Is there a complete gap above band 3 of a hexagonal lattice with plane group p6mm?

An atom in the infinite continuum has H = −∇² + V with

V = 0.5 [cos x + cos y + cos(x − y)] + 0.3 [cos(2x − y) + cos(x − 2y) + cos(x + y)] − 0.2 [cos 3x + cos 3y + cos(3x − 3y)].

The coordinates are the phases bᵢ·r of the cell's reciprocal basis, so ∇² = ∂x² + ∂x∂y + ∂y², with energies in units of ħ²b₁²/2m. Reciprocal vectors G = (h, j) have integer entries, and |G|² = h² + hj + j². Bound Δ = min E₄(k) − max E₃(k), over the whole Brillouin zone of the primitive cell.

Bounds are rounded outwards (lower ones down, upper ones up), and squared distances are rounded up. Percentages and bounds on Δ come from the printed numbers, unless marked “before rounding” or “by slope”.

Term by term V ≥ −(0.5×3 + 0.3×3 + 0.2×3) = −3, and subdividing the cell proves V ≥ v = −1.13. Treated as separate oscillators (uncertified), the wells give no gap above band 3, to the digits shown.

well at (in units of π) | per primitive cell | V | curvatures κ | quanta √(2κ) | lowest level
(0, 0.72) | 6 | −1.13 | 3.11, 3.23 | 2.49, 2.54 | 1.39
(2/3, 4/3) | 2 | −0.45 | 1.73, 1.73 | 1.86, 1.86 | 1.41
(0, 0) | 1 | 1.80 | 0.600, 0.600 | 1.10, 1.10 | 2.90

Symmetry and time reversal leave 1/12 of the zone, a triangle with corners Γ = (0, 0), M = (1/2, 0) and K = (1/3, 1/3), where |k|² ≤ 1/3. Plane waves up to a cutoff give upper bounds. On the rest H(k) ≥ d(G) = (|G| − |k|max)² − 1.13. If every d exceeds 1.3, subtracting Σ V|G⟩⟨G|V/(d − 1.3) over them (Schur) gives a lower matrix, whose levels below 1.3 are lower bounds at every k. Where a coarse search puts the edges, the two matrices give:

G² up to | waves | least d | E₃ at Γ | E₄ at Γ
3 | 13 | (√4 − 0.577)² − 1.13 ≈ 0.9 | ≤ 0.574, no lower bound | ≤ 0.801, no lower bound
4 | 19 | (√7 − 0.577)² − 1.13 ≈ 3.1 | [0.524, 0.574] | [0.7928, 0.7993]
13 | 55 | (√16 − 0.577)² − 1.13 ≈ 10.6 | [0.5580, 0.5595] | [0.7957, 0.7970]
27 | 97 | (√28 − 0.577)² − 1.13 ≈ 21.1 | [0.558587, 0.558592] | [0.796217, 0.796219]

With 97 waves, the symmetry points and corners show that Δ ≤ 0.797 − 0.558 = 0.239:

k | levels for V = 0 | lower bands, roughly | E₃ | E₄
Γ | 0, 1 (×6) | −0.21, 0.56 | [0.558, 0.559] | [0.796, 0.797]
M | 1/4 (×2), 3/4 (×2) | −0.06, 0.10 | [0.452, 0.453] | [0.837, 0.838]
K | 1/3 (×3), 4/3 (×3) | 0.02, 0.02 | [0.354, 0.355] | [1.209, 1.210]

In between, use that H(k) − |k|² is affine in k. Cut the domain into six cells and freeze the three lowest states of each centre. Their top Ritz value is at least E₃ and convex in k, so the corners prove E₃ ≤ 0.589:

corners | top Ritz value there
Γ, (1/8, 0), (1/24, 1/24) | 0.589, 0.547, 0.555
(1/24, 1/24), (1/8, 0), (1/12, 1/12) | 0.556, 0.548, 0.534
(1/12, 1/12), (1/4, 0), (1/6, 1/6) | 0.540, 0.528, 0.474
(1/8, 0), (1/4, 0), (1/12, 1/12) | 0.543, 0.507, 0.547
(1/6, 1/6), M, K | 0.477, 0.528, 0.384
(1/4, 0), M, (1/6, 1/6) | 0.513, 0.477, 0.498

For E₄, cut the domain afresh, and in each cell add to the lower matrix a large multiple of the projector on the centre's three lowest states. That has rank three, so the least eigenvalue μ is still at most E₄. For any point c, μ − |k − c|² is concave in k, so its least value at the corners bounds the whole cell. With rounded entries this gives E₄ ≥ 0.764:

corners | μ there | c | squared distance to c | least difference
Γ, (1/8, 0), (1/24, 1/24) | 0.773, 0.862, 0.830 | Γ | 0, 0.016, 0.006 | 0.773
(1/24, 1/24), (1/8, 0), (1/12, 1/12) | 0.830, 0.856, 0.883 | (1/24, 1/24) | 0, 0.006, 0.006 | 0.830
(1/12, 1/12), (1/4, 0), (1/6, 1/6) | 0.881, 0.836, 0.958 | (1/4, 0) | 0.021, 0, 0.021 | 0.836
(1/8, 0), (1/4, 0), (1/12, 1/12) | 0.862, 0.860, 0.868 | (0.2, 0) | 0.006, 0.003, 0.011 | 0.856
(1/6, 1/6), M, K | 0.959, 0.764, 1.181 | M | 0.084, 0, 0.084 | 0.764
(1/4, 0), M, (1/6, 1/6) | 0.850, 0.818, 0.924 | (0.44, 0) | 0.037, 0.004, 0.057 | 0.813

Conversely, E₃ ≥ 0.558587 at Γ and E₄ ≤ 0.796219 there too, so Δ ≤ 0.237632. The slack is the distance to that, as a share of its size. Now bisect the worst cell repeatedly, each half keeping its parent's bound if that is better. Here the corner values and distances aren't rounded. For comparison, the last column uses only that √(E + 1.13) has slope at most 1 in k, with at least as many cells.

cells | max E₃ ≤ | min E₄ ≥ | Δ ≥ | slack | time | Δ ≥, by slope
1 + 1 | 0.723 | 0.683 | −0.040 | 117% | 8 ms | −1.395
6 + 6 | 0.589 | 0.764 | 0.175 | 26% | 57 ms | −0.332
24 + 24 | 0.558601 | 0.796217 | 0.237616 | 0.0067% | 0.2 s | 0.004

So 0.237616 ≤ Δ ≤ 0.237632, and the gap is complete. Before rounding, the cutoff's uncertainty in the two levels behind the upper bound makes up 34% of this interval. Discarding the cells whose bounds rule them out puts the maximum within 0.019 of Γ and the minimum within 0.00057 of Γ, up to symmetry.

The same proof at other depths gives:

V scaled by | max E₃ | min E₄ | Δ
0.25 | [0.897, 0.898] | [0.796, 0.797] | [−0.102, −0.100]
0.5 | [0.788, 0.789] | [0.835, 0.836] | [0.046, 0.048]
0.75 | [0.675, 0.676] | [0.847, 0.848] | [0.171, 0.173]
1 | [0.558587, 0.558601] | [0.796217, 0.796219] | [0.237616, 0.237632]

The gap opens between 0.25 and 0.5 times this depth.